Casimir bounds for spins 2 on a fan of 6 triangles

All 8 sites have spin s = 2. H = Σ J Sᵢ·Sⱼ over 13 bonds:
J = 1 on 1–2, 2–3, 3–4, 4–5, 5–6, 6–7
J = −1 on 1–8, 2–8, 3–8, 4–8, 5–8, 6–8, 7–8
Bound E₀, the lowest of its 390,625 energies, by splitting H into solvable pieces.

Bounds are rounded outwards (lower ones down, upper ones up). Gaps, the slack and its shares come from the printed numbers.

If H is a sum of pieces, E₀ is at least the sum of their lowest eigenvalues. S(A) sums the spins on the sites A, so S(A)² = Σ s(s+1) + 2Σ Sᵢ·Sⱼ. Two such spins of sizes a and b, coupled to c (written a ⊗ b → c), have S(A)·S(B) = [c(c+1) − a(a+1) − b(b+1)]/2. Images are under (1 7)(2 6)(3 5).

Minimizing each bond, E₀ ≥ −6×2×(2 + 1) − 7×2×2 = −64. That would need S₂·S(1,3) = −2×6 = −12, below its minimum −10.

A star is a site with some of its neighbours. A linear program shares the couplings among stars:
  S₂·S(1,3) ≥ −2×(4 + 1) = −10; likewise S₆·S(5,7)
  S₄·S(3,5) ≥ −2×(4 + 1) = −10
  −S₁·S₈ ≥ −2×2 = −4; likewise S₇·S₈
  −S₂·S₈ ≥ −2×2 = −4; likewise S₆·S₈
  −S₃·S₈ ≥ −2×2 = −4; likewise S₅·S₈
  −S₄·S₈ ≥ −2×2 = −4
So E₀ ≥ −2×10 − 10 − 2×4 − 2×4 − 2×4 − 4 = −58. Triangles such as S(1,2,8)² gain nothing. Bicliques such as S(1,3)·S(2,8) gain nothing.

S(A)², S(B)² and S(A)·S(B) commute, so mixed pieces are solvable too, bonded or not:
  −0.5 S₈·S(1,2,3) + 0.25 S(1,2,3)² is least at 2 ⊗ 2 → 4: −0.5×4 + 0.25×6 = −0.5 [2 images]
  0.5 S₃·S(2,4) ≥ −0.5×2×(4 + 1) = −5; likewise S₅·S(4,6)
  −0.5 S₈·S(1,2) + 0.25 S(1,2)² is least at 2 ⊗ 2 → 4: −0.5×4 + 0.25×6 = −0.5 [2 images]
  −0.5 S₈·S(3,4) + 0.25 S(3,4)² is least at 2 ⊗ 2 → 4: −0.5×4 + 0.25×6 = −0.5 [2 images]
  −0.5 S₁·S₃ ≥ −0.5×2×2 = −2; likewise S₅·S₇
Pairs in several pieces get their full J: 2×0.5 = 1 on 1–2, 2–3, 3–4; 0.5 − 0.5 = 0 on 1–3; −2×0.5 = −1 on 1–8, 2–8, 3–8, 4–8 (and pairs equivalent by symmetry). Subtract the squares' s(s+1) terms, 3.5×6 = 21. So E₀ ≥ −2×0.5 − 2×5 − 2×0.5 − 2×0.5 − 2×2 − 21 = −38.

Any state's mean energy bounds E₀ from above. A collinear state with 2, 4, 6 down frustrates 2–8, 4–8, 6–8 and gives −10×4 + 3×4 = −28. In a coupled state Sᵢ acts as gᵢS(A) (projection theorem), with g = 1 at first. Joining A to B adds the energy K times the product S(A)·S(B), where K = Σ J gᵢgⱼ over the bonds between them:
  Align S(1,3) to 4: g = 1/2.
  Align S(5,7) to 4: g = 1/2.
  S(5,7) with S₆, 4 ⊗ 2 → 2: product (6 − 20 − 6)/2 = −10, K = 2×1×(1/2) = 1, energy −10; g scales by (20 − 10)/6 = 5/3 and −2/3.
  S(1,3) with S₂, 4 ⊗ 2 → 2: product (6 − 20 − 6)/2 = −10, K = 2×1×(1/2) = 1, energy −10; g scales by (20 − 10)/6 = 5/3 and −2/3.
  S(1,2,3) with S(5,6,7), 2 ⊗ 2 → 4: product (20 − 6 − 6)/2 = 4, K = 0, energy 0; g scales by 1/2 and 1/2.
  S(1,2,3,5,6,7) with S₄, 4 ⊗ 2 → 2: product (6 − 20 − 6)/2 = −10, K = 2×1×(5/12) = 5/6, energy −25/3; g scales by (20 − 10)/6 = 5/3 and −2/3.
  S(1…7) with S₈, 2 ⊗ 2 → 4: product (20 − 6 − 6)/2 = 4, K = −4×1×(25/36) − 2×1×(−5/9) − 1×(−2/3) = −1, energy −4.
So E₀ ≤ −2×10 − 25/3 − 4 = −97/3, with S = 4.

method | certified E₀ | relative gap to −33.650
13 bonds | ≥ −64.000 | 90%
+ 142 stars | ≥ −58.000 | 72%
+ 6 triangles | ≥ −58.000 | 72%
+ 5 bicliques | ≥ −58.000 | 72%
10 pieces as above | ≥ −38.000 | 13%
best mixed pieces found (0.2 s) | ≥ −35.911 | 6.7%
SDP, ⟨O†O⟩ ≥ 0 for O linear in the spins (16 moments, <0.1 s) | ≥ −43.976 | 31%
SDP, O quadratic (230 moments, 0.1 s) | ≥ −34.033 | 1.1%
collinear | ≤ −28.000 | 17%
coupled | ≤ −32.333 | 3.9%
matrix-product state (80 multiplets kept, S = 5, 2 s) | ≤ −33.650 | 0

Uncertified ⟨Sᵢ·Sⱼ⟩, averaged over images, in the matrix-product state (coupled state in brackets): −4.74 (−5.00) on 1–2, 2.83 (2.78) on 1–8, −4.63 (−5.00) on 2–3, −1.46 (−2.22) on 2–8, −4.45 (−4.17) on 3–4, 2.10 (2.78) on 3–8, −0.92 (−2.67) on 4–8. The last split's slack, −33.65 + 38 = 4.35, divides among its pieces by how far their means in that state (from unrounded correlations) exceed their minima:
piece | mean | minimum | share with images
−0.5 S₈·S(3,4) + 0.25 S(3,4)² | 0.19 | −0.5 | 32%
0.5 S₃·S(2,4) | −4.54 | −5 | 21%
−0.5 S₈·S(1,2) + 0.25 S(1,2)² | −0.05 | −0.5 | 21%
−0.5 S₈·S(1,2,3) + 0.25 S(1,2,3)² | −0.06 | −0.5 | 20%
−0.5 S₁·S₃ | −1.855 | −2 | 7%
Rounding makes the shares total 101%.